Delsarte–Yudin bounds for 38 axes on ℝP² with the frame potential (1 − r²)¹¹

N = 38 undirected axes in ℝ³ act as classical particles. Two at an angle θ have the distance r = sin θ. The energy E sums (1 − r²)¹¹ over all 703 pairs, and E₀ is its minimum.

Bounds are rounded outwards (lower ones down, upper ones up). Gaps come from the printed bounds.

With t = cos²θ, a pair has f(t) = t¹¹. The zonal polynomials of ℝP² are P₁ = (3t − 1)/2, P₂ = (35t² − 30t + 3)/8, P₃ = (231t³ − 315t² + 105t − 5)/16, P₄ = (6435t⁴ − 12012t³ + 6930t² − 1260t + 35)/128, P₅ = (46189t⁵ − 109395t⁴ + 90090t³ − 30030t² + 3465t − 63)/256, P₆ = (676039t⁶ − 1939938t⁵ + 2078505t⁴ − 1021020t³ + 225225t² − 18018t + 231)/1024, … By the addition theorem, each structure factor S_k = 1 + (1/19) Σ_pairs P_k(t) is a sum of squares. For h = Σ c_k P_k,
E = 722 c₀ − 19 h(1) + Σ_pairs (f − h) + 19 Σ_(k≥1) c_k S_k,
so E₀ ≥ 722 c₀ − 19 h(1) if h ≤ f and c₁, c₂, … ≥ 0.

Where should h touch f? The uniform moments are ⟨t^j⟩ = 1/3, 1/5, 1/7, 1/9, 1/11, 1/13, 1/15, 1/17, … If S₁ to S_m vanished, a particle's 37 partners would have Σ t^j = 38⟨t^j⟩ − 1 = 35/3, 33/5, 31/7, 29/9, 27/11, 25/13, 23/15, 21/17, … up to j = m. Rule m, the Gauss or Radau quadrature for these sums, puts w partners at each root t of a polynomial. As f's derivatives are nonnegative, its Hermite interpolant there is an h ≤ f. Each has c_k ≥ 0, and proves E₀ ≥ 19 Σ w f. The last column is the rule's own 1 + Σ w P_(m+1)(t), which no real configuration can make negative. All entries are calculated from the unrounded t and w.
m | polynomial | t (w) | f(t) | lower bound | S_(m+1)
1 | 111t − 35 | 0.315 (37) | 3.063×10⁻⁶ | 0.002 | −13
2 | t(175t − 99) | 0 (16.38), 0.566 (20.62) | 0, 0.001899 | 0.7 | −10
3 | 280t² − 225t + 21 | 0.108 (23.94), 0.696 (13.06) | 2.283×10⁻¹¹, 0.01850 | 4.59 | −8.0
4 | t(441t² − 455t + 90) | 0 (10.36), 0.267 (17.49), 0.765 (9.15) | 0, 4.873×10⁻⁷, 0.05248 | 9.12 | −6.1
5 | 5313t³ − 6615t² + 1995t − 85 | 0.051 (16.81), 0.393 (13.14), 0.801 (7.05) | 5.8×10⁻¹⁵, 3.434×10⁻⁵, 0.08762 | 11.74 | −4.0
6 | t(7293t³ − 10395t² + 4095t − 385) | 0 (7.22), 0.137 (13.36), 0.471 (10.36), 0.817 (6.07) | 0, 3.243×10⁻¹⁰, 0.0002512, 0.1089 | 12.605 | −1.0
7 | 32175t⁴ − 48048t³ + 20790t² − 2520t + 35 | 0.016 (10.01), 0.172 (11.41), 0.486 (9.65), 0.820 (5.93) | 1.6×10⁻²⁰, 3.830×10⁻⁹, 0.0003588, 0.1120 | 12.675 | 5.7
At m = 8, the rule has a root outside (0, 1). Rule 7 has S₉ = 3.6, S₁₀ = −4.7, S₁₁ = 3.0, S₁₂ = −1.0, S₁₃ = 1.8.

For an explicit h of degree 5, round the nodes to 0.05, 0.05, 0.4, 0.4, 0.8, 0.8 (doubled where h is tangent). Calculated unrounded and shown to 5 decimals (or to one digit where that would give 0), f's divided differences are
order 0: 5×10⁻¹⁵, 5×10⁻¹⁵, 0.00004, 0.00004, 0.0859, 0.0859
order 1: 1×10⁻¹², 0.00012, 0.00115, 0.21464, 1.18112
order 2: 0.00034, 0.00295, 0.53373, 2.41618
order 3: 0.00746, 0.7077, 4.70614
order 4: 0.93365, 5.33126
order 5: 5.86348
h = 5×10⁻¹⁵ + (1×10⁻¹²)(t − 0.05) + 0.00034(t − 0.05)² + 0.00746(t − 0.05)²(t − 0.4) + 0.93365(t − 0.05)²(t − 0.4)² + 5.86348(t − 0.05)²(t − 0.4)²(t − 0.8)
= −0.00151 + 0.07026t − 1.02004t² + 4.81077t³ − 9.03427t⁴ + 5.86348t⁵
= 0.03439 + 0.15476 P₁ + 0.20199 P₂ + 0.16852 P₃ + 0.09653 P₄ + 0.0325 P₅.
Here f − h = (t − 0.05)²(t − 0.4)²(t − 0.8)² f⁽⁶⁾(ξ)/720 ≥ 0, h(1) = 0.6887 and E₀ ≥ 11.7.

Rule 7 violates S₁₀ ≥ 0. Linear programs go further, with h ≤ f proved in interval arithmetic.
degree | k > 7 held at S_k ≈ 0 | nearest shells t (w) with w ≥ 0.01, uncertified | lower bound | next S_k ≤ −0.002 (k ≤ 24) | seconds
10 | 10 | 0.217 (7.24), 0.492 (9.23), 0.82 (5.89) | 12.683 | S₁₁ = −3.1 | 0.1
11 | 10, 11 | 0.332 (3.8), 0.505 (7.99), 0.82 (5.85) | 12.689 | S₁₂ = −1.9 | 0.08
12 | 10, 11, 12 | 0.407 (5.18), 0.526 (5.65), 0.821 (5.82) | 12.693 | S₁₃ = −0.31 | 0.08
13 | 10, 11, 12, 13 | 0.415 (5.49), 0.53 (5.23), 0.821 (5.82) | 12.693 | S₁₈ = −1.0 | 0.08
24 | 10, 11, 12, 13, 18, 19, 20, 23 | 0.421 (5.38), 0.531 (5.05), 0.821 (5.82) | 12.693 | – | 0.1

The best of 1000 numerical descents has, numerically, the point group D4h and 8 kinds of site, with t from 0 to 0.849. Its verified energy gives 12.693 ≤ E₀ ≤ 12.814. Relative to the upper bound, the gap is 100% at degree 1, 95% at 2, 64% at 3, 29% at 4, 8.4% at 5, 1.6% at 6, 1.1% at 7, 1.0% at 10, 0.98% at 11, 0.94% at 12, 0.94% at 13 and 0.94% at 24.

Of the remaining gap of 0.121, Σ (f − h) supplies 11.1% (all shares are uncertified, and from unrounded values). Here the trial's pairs are assigned to the relaxed optimum's nearest shell in t:
r | partners, relaxed | partners, trial | share of gap
0.423 | 5.82 | 6.11 | 11.0%
0.685 | 5.05 | 4.84 | 0.1%
0.761 | 5.38 | 3.58 | under 0.1%
0.815 | 0.36 | 2.84 | under 0.1%
0.915 | 8.85 | 6.63 | under 0.1%
0.956 | 3.77 | 4.21 | under 0.1%
0.982 | 1.72 | 2.63 | under 0.1%
1.000 | 6.06 | 6.16 | under 0.1%
The S_k supply 88.9%, with 8.6% from those that the next table leaves out. Forbidding P_k at degree 24 adds the last column to the relative gap. A 0 means zero within the solvers' tolerance.
k | c_k | relaxed S_k | trial S_k | share of gap | loss
1 | 0.183 | 0 | 5.7×10⁻⁷ | under 0.1% | 99%
2 | 0.242 | 0 | 0.0015 | 5.9% | 98%
5 | 0.0682 | 0 | 0.0014 | 1.5% | 22%
6 | 0.0237 | 0 | 0.098 | 37.1% | 6.4%
7 | 0.00476 | 0 | 0.45 | 33.9% | 0.12%
8 | 0 | 6.5 | 5.4 | 0% | 0
9 | 0 | 0.35 | 0.58 | 0% | 0
10 | 0.000452 | 0 | 0.26 | 1.9% | 0.071%

No slack term can exceed the gap, so a ground state has S₁ ≤ 0.121/(19c₁) ≤ 0.035.